Casimir inequalities for a spin-½ Heisenberg strip with five sites, one square and two pendant spins per cell

Each cell n ∈ ℤ has spins aₙ, bₙ, cₙ, dₙ and fₙ of length ½ (ħ = 1), and

H = Σₙ [3 (aₙ·bₙ + dₙ·fₙ) + 2 (aₙ·cₙ + cₙ·fₙ + cₙ·aₙ₊₁ + fₙ·cₙ₊₁)].

Bound the ground-state energy per cell, e, in exact rationals by adding angular momenta.

Bounds and percentage ranges are rounded outwards (lower ends down, upper ends up), but a fraction's decimal after ≈ is rounded to the nearest. The gap and percentages come from the printed bounds.

Averaged over n, let x = ⟨aₙ·bₙ + dₙ·fₙ⟩/2 and y = ⟨aₙ·cₙ + cₙ·fₙ + cₙ·aₙ₊₁ + fₙ·cₙ₊₁⟩/4, so that e = 6x + 8y. A block here is two groups of spins, with one coupling inside each and one between them. The pairs in a group of total length A add up to [A(A + 1) − Σs(s + 1)]/2, and groups of lengths A ≥ B have a scalar product in [−B(A + 1), AB]. A block's lowest level, averaged over its images under the lattice's symmetries, is a linear inequality on the means, and a linear program combines these.

Single bonds give x ≥ −3/4 and y ≥ −3/4, so e ≥ −9/2 − 6 = −21/2 = −10.5.

Blocks of three spins:
- a₁·(b₁ + c₁) ≥ −½×(1 + 1), so x + y ≥ −1 (the last optimum had −3/2).
- c₁·(f₁ + a₂) ≥ −½×(1 + 1), so y ≥ −1/2 (was −3/4).
Then e = 6(x + y) + 2y ≥ −6 − 1 = −7. An optimal point is x = −1/2, y = −1/2.

Blocks of four spins:
- f₁·(c₁ + d₁ + c₂) ≥ −½×(3/2 + 1), so x + 2y ≥ −5/4 (was −3/2).
Then e = 4(x + y) + 2(x + 2y) ≥ −4 − 5/2 = −13/2 = −6.5. An optimal point is x = −3/4, y = −1/4. Such blocks of five or six gain nothing in x and y alone.

All two-group blocks of up to six among seven consecutive spins (ordered a₁, b₁, c₁, d₁, f₁, a₂, …), with 14 unknowns, stay at −13/2.

From above, take products of blocks in which two groups at full length are coupled to their least total spin. The projection theorem gives the moments, and a bond between blocks has their product. Periods of 1 and 2 cells were searched.
- Single spins, repeated every cell: point a₁, f₁ up and b₁, c₁, d₁ down. Then x = −1/4 and y = −1/4, so e ≤ −7/2 = −3.5.
- Pairs, repeated every cell: couple a₁ with b₁ to a singlet, so that ⟨a₁·b₁⟩ = −3/4; likewise d₁ with f₁; point c₁ up. Then x = −3/4 and y = 0, so e ≤ −9/2 = −4.5.
- Up to five spins, repeated every cell: couple a₁ with b₁ to a singlet, so that ⟨a₁·b₁⟩ = −3/4; couple c₁ + d₁ (spin 1) with f₁ to total spin ½, pointing up, so that, for example, ⟨c₁·f₁⟩ = −1/2, ⟨cᶻ₁⟩ = 1/3 and ⟨fᶻ₁⟩ = −1/6. Then x = (−3/4 − 1/2)/2 = −5/8 and y = (2×0 − 1/2 − 1/18)/4 = −5/36, so e ≤ −175/36 ≈ −4.8611.

Numerically, locally translation-invariant density matrices on 11 spins certify e ≥ −5.765 (0.7 s for the best cluster tried), and a matrix-product state of bond dimension 32 certifies e ≤ −5.736 (0.5 s). The gap between the rational bounds −13/2 and −175/36 is 1.64, about 29% of |e| ≈ 5.736. By the numerical bounds, the rational lower bound's own error is 44 to 47% of that gap.

The matrix-product state has x = −0.6067 and y = −0.2620 (uncertified). Its excess over −13/2 is the sum of each inequality's slack times its multiplier:

inequality | slack | multiplier | product
x + y ≥ −1 | 0.1313 | 4 | 0.5252
x + 2y ≥ −5/4 | 0.1193 | 2 | 0.2386

These products, from the rounded means, add up to 0.7638.

With coupling J on the y bonds, e = 6x + 4Jy. Other blocks then matter too:
- c₂·(f₁ + a₂ + f₂ + a₃) ≥ −½×(2 + 1), so y ≥ −3/8.

J | optimal x, y | e ≥
0 to 3 | −3/4, −1/4 | −9/2 − J
3 to 12 | −1/2, −3/8 | −3 − (3/2)J